Free energy of the four-state Potts antiferromagnet on the triangle-centred kagome lattice

The infinite triangle-centred kagome lattice has sites A to E in each cell (x,y). The bonds are A–B, A–C(−1,0), A–E(0,−1), B–C, B–C(−1,0), B–D, B–E, B–E(0,−1), C–D, C–E, C–E(1,−1), D–E and their translates, where a bare letter means cell 0. Each site has one of the colours a, b, c, d, and δᵢⱼ is 1 for equal colours and 0 otherwise. The Boltzmann weight has a factor (1/8)^δᵢⱼ for each bond. Z sums these weights on a box of N sites with free boundaries. Bound p = lim (ln Z)/N, which is −βf per site.

Bounds are rounded outwards (lower ones down, upper ones up). Gaps and percentages come from the printed numbers.

Give the states a, b, c, d independent probabilities (3/20, 3/20, 3/20, 11/20) on A and D; (27/32, 1/32, 1/32, 3/32) on B; (1/32, 1/32, 27/32, 3/32) on C; (1/32, 27/32, 1/32, 3/32) on E. By Gibbs–Bogoliubov, p is at least any state's entropy plus its mean log weight, here 0.822133 + (3/10) ln(1/8), so p ≥ 0.1983.

Order the sites by y, then x, then letter, and write the weight as a product of one factor W per site, which depends on that site and on a few earlier ones, its shield. Summing over the last site turns its W into a number R(shield), and so on backwards, so each site multiplies Z by between min R and max R. Moving a positive factor from some sites in one W to their translates in another leaves p unchanged, and can make R more even. Each site is numbered 0, and its shield 1, 2, … is the first k of its list, but always includes those before the semicolon, with which it interacts.
A: C(−1,0), E(0,−1); E(1,−1), E(−1,0), E(2,−1), E(−2,0), E(3,−1)
B: A, C(−1,0), E(0,−1); E(1,−1), E(−1,0), E(2,−1), E(−2,0)
C: B, E(1,−1); E(2,−1), E(−1,0), E(3,−1), E(−2,0), E(4,−1)
D: C, B; E(−1,0), E(2,−1), E(−2,0), E(1,−1), E(3,−1)
E: D, C, B; E(−1,0), E(2,−1), E(−2,0), E(1,−1)
Shield states are listed up to permuting the colours.

With nothing moved, only the sites that interact with site 0 matter.
A: W = (1/8)^(δ₀₁ + δ₀₂), so R(aa) = 1/64 + 3 = 193/64, R(ab) = 2×1/8 + 2 = 9/4.
B: W = (1/8)^(δ₀₁ + δ₀₂ + δ₀₃), so R(aaa) = 1/512 + 3 = 1537/512, R(aab) = R(aba) = R(abb) = 1/64 + 1/8 + 2 = 137/64, R(abc) = 3×1/8 + 1 = 11/8.
C: W = (1/8)^(δ₀₁ + δ₀₂), so R(aa) = 1/64 + 3 = 193/64, R(ab) = 2×1/8 + 2 = 9/4.
D: W = (1/8)^(δ₀₁ + δ₀₂), so R(aa) = 1/64 + 3 = 193/64, R(ab) = 2×1/8 + 2 = 9/4.
E: W = (1/8)^(δ₀₁ + δ₀₂ + δ₀₃), so R(aaa) = 1/512 + 3 = 1537/512, R(aab) = R(aba) = R(abb) = 1/64 + 1/8 + 2 = 137/64, R(abc) = 3×1/8 + 1 = 11/8.
Hence 9/4 × 11/8 × 9/4 × 9/4 × 11/8 ≤ e^(5p) ≤ 193/64 × 1537/512 × 193/64 × 193/64 × 1537/512, and 0.613 ≤ p ≤ 1.102.

At k = 2, move factors from 1,2 of A to 0,2 of C; 1,2 of B to 0,1 of A; 1,3 of B to 0,2 of A; 2,3 of B to 0,2 of C; 1,2 of D to 0,1 of C; 2,3 of E to 0,1 of C; 1,2 of E to 0,1 of D and 1,3 of E to 0,2 of D.
A: W = (1/8)^(δ₀₁ + δ₀₂) · (10/13)^(−δ₀₁ − δ₀₂ + δ₁₂), so R(aa) = 0.0203 + 3×0.7692 ≈ 2.328, R(ab) = 2×0.1625 + 2 = 2.325.
B: W = (1/8)^(δ₀₁ + δ₀₂ + δ₀₃) · (10/13)^(δ₁₂ + δ₁₃ + δ₂₃), so R(aaa) = 0.001 + 3×0.455 = 1.366, R(aab) = R(aba) = R(abb) = 0.0120 + 0.0962 + 2×0.7692 ≈ 1.647, R(abc) = 3×0.125 + 1 = 1.375.
C: W = (1/8)^(δ₀₁ + δ₀₂) · (13/10)^(2δ₀₁ + 2δ₀₂), so R(aa) = 0.045 + 3 = 3.045, R(ab) = 2×0.2113 + 2 ≈ 2.423.
D: W = (1/8)^(δ₀₁ + δ₀₂) · (10/13)^(−δ₀₁ − δ₀₂ + δ₁₂), so R(aa) = 0.0203 + 3×0.7692 ≈ 2.328, R(ab) = 2×0.1625 + 2 = 2.325.
E: W = (1/8)^(δ₀₁ + δ₀₂ + δ₀₃) · (10/13)^(δ₁₂ + δ₁₃ + δ₂₃), so R(aaa) = 0.001 + 3×0.455 = 1.366, R(aab) = R(aba) = R(abb) = 0.0120 + 0.0962 + 2×0.7692 ≈ 1.647, R(abc) = 3×0.125 + 1 = 1.375.
Hence, rounding outwards, 2.325 × 1.366 × 2.422 × 2.325 × 1.366 ≤ e^(5p) ≤ 2.329 × 1.647 × 3.045 × 2.329 × 1.647, and 0.639 ≤ p ≤ 0.761.

At k = 4, move factors from 1,2 of A to 0,2 of C; 1,2 of B to 0,1 of A; 1,3 of B to 0,2 of A; 2,3 of B to 0,2 of C; 1,2 of C to 0,4 of B; 1,2 of D to 0,1 of C; 2,3 of E to 0,1 of C; 1,2 of E to 0,1 of D and 1,3 of E to 0,2 of D.
A: W = (1/8)^(δ₀₁ + δ₀₂) · (10/13)^δ₁₂ · (9/7)^(δ₀₁ + δ₀₂), so R(aaaa) = R(aaab) = R(aaba) = R(aabb) = R(aabc) = 0.0199 + 3×0.7692 ≈ 2.328, and otherwise R = 2.321.
B: W = (1/8)^(δ₀₁ + δ₀₂ + δ₀₃) · (7/9)^(δ₁₂ + δ₁₃ + δ₂₃) · (5/4)^δ₀₄, so R(aaaa) = 1.413, R(aaab) = 1.530, R(aaba) = R(abaa) = R(abbb) = 1.668, R(aabb) = R(abab) = R(abba) = 1.689, R(aabc) = R(abac) = R(abbc) = 0.012 + 0.097 + 0.972 + 0.778 = 1.859, R(abca) = R(abcb) = R(abcc) = 0.156 + 2×0.125 + 1 = 1.406, R(abcd) = 1.625.
C: W = (1/8)^(δ₀₁ + δ₀₂) · (13/10)^(2δ₀₁ + δ₀₂) · (9/7)^δ₀₂ · (4/5)^δ₁₂, so R(aaaa) = R(aaab) = R(aaba) = R(aabb) = R(aabc) = 0.035 + 3×0.800 = 2.435, and otherwise R = 2.420.
D: W = (1/8)^(δ₀₁ + δ₀₂) · (10/13)^(−δ₀₁ − δ₀₂ + δ₁₂), so R(aaaa) = R(aaab) = R(aaba) = R(aabb) = R(aabc) = 0.0203 + 3×0.7692 ≈ 2.328, and otherwise R = 2.325.
E: W = (1/8)^(δ₀₁ + δ₀₂ + δ₀₃) · (10/13)^(δ₁₂ + δ₁₃ + δ₂₃), so R(aaaa) = R(aaab) = 0.001 + 3×0.455 = 1.366, R(abca) = R(abcb) = R(abcc) = R(abcd) = 3×0.125 + 1 = 1.375, and otherwise R = 1.647.
Hence, rounding outwards, 2.321 × 1.406 × 2.420 × 2.325 × 1.366 ≤ e^(5p) ≤ 2.328 × 1.860 × 2.436 × 2.329 × 1.647, and 0.644 ≤ p ≤ 0.741.

Next, arbitrary moved factors are optimized for each side separately, the lower one by a local search. The upper bound is then the Markov entropy decomposition, which replaces the entropy per site by that of a site given its shield. Gaps are relative to Δ = p − 0.1386, the gain over uniformly random states, which is 0.531 at the midpoint of the best bounds.
k | shield states | p ≥ | p ≤ | gap/Δ | time
2 | 16 | 0.658 | 0.700 | 7.9% | 0.2 s
3 | 25 | 0.658 | 0.700 | 7.9% | 0.3 s
4 | 75 | 0.6674 | 0.6731 | 1.1% | 2 s
5 | 255 | 0.6681 | 0.6718 | 0.70% | 32 s
6 | 935 | 0.6689 | 0.6701 | 0.23% | 0.8 s
7 | 3,575 | 0.66947 | 0.66975 | 0.053% | 20 s

The Bethe approximation, 0.7938, lies 23% of Δ above the best upper bound. At k = 5, the upper bound is 1.102 with nothing moved, no better with one-site factors, 0.6783 with pairs, 0.6732 with triples and 0.6718 with four-site factors, as with all factors.

The local distribution that attains the k = 7 upper bound has, uncertified, ⟨δᵢⱼ⟩ = 0.076, against 0.125 in the product state. With the weight (1/8)^(δᵢⱼ) changed to w^(δᵢⱼ), w = 5/42 gives p ≤ 0.66103 and w = 21/160 gives p ≤ 0.67875. As p is convex in ln w, with slope (12/5)⟨δᵢⱼ⟩, chords to p ≥ 0.66947 prove 0.0720 ≤ ⟨δᵢⱼ⟩ ≤ 0.0793, averaged over bonds. For the entropy s = p − (12/5)⟨δᵢⱼ⟩ ln(1/8) that means 1.028 ≤ s ≤ 1.066, out of ln 4 = 1.386.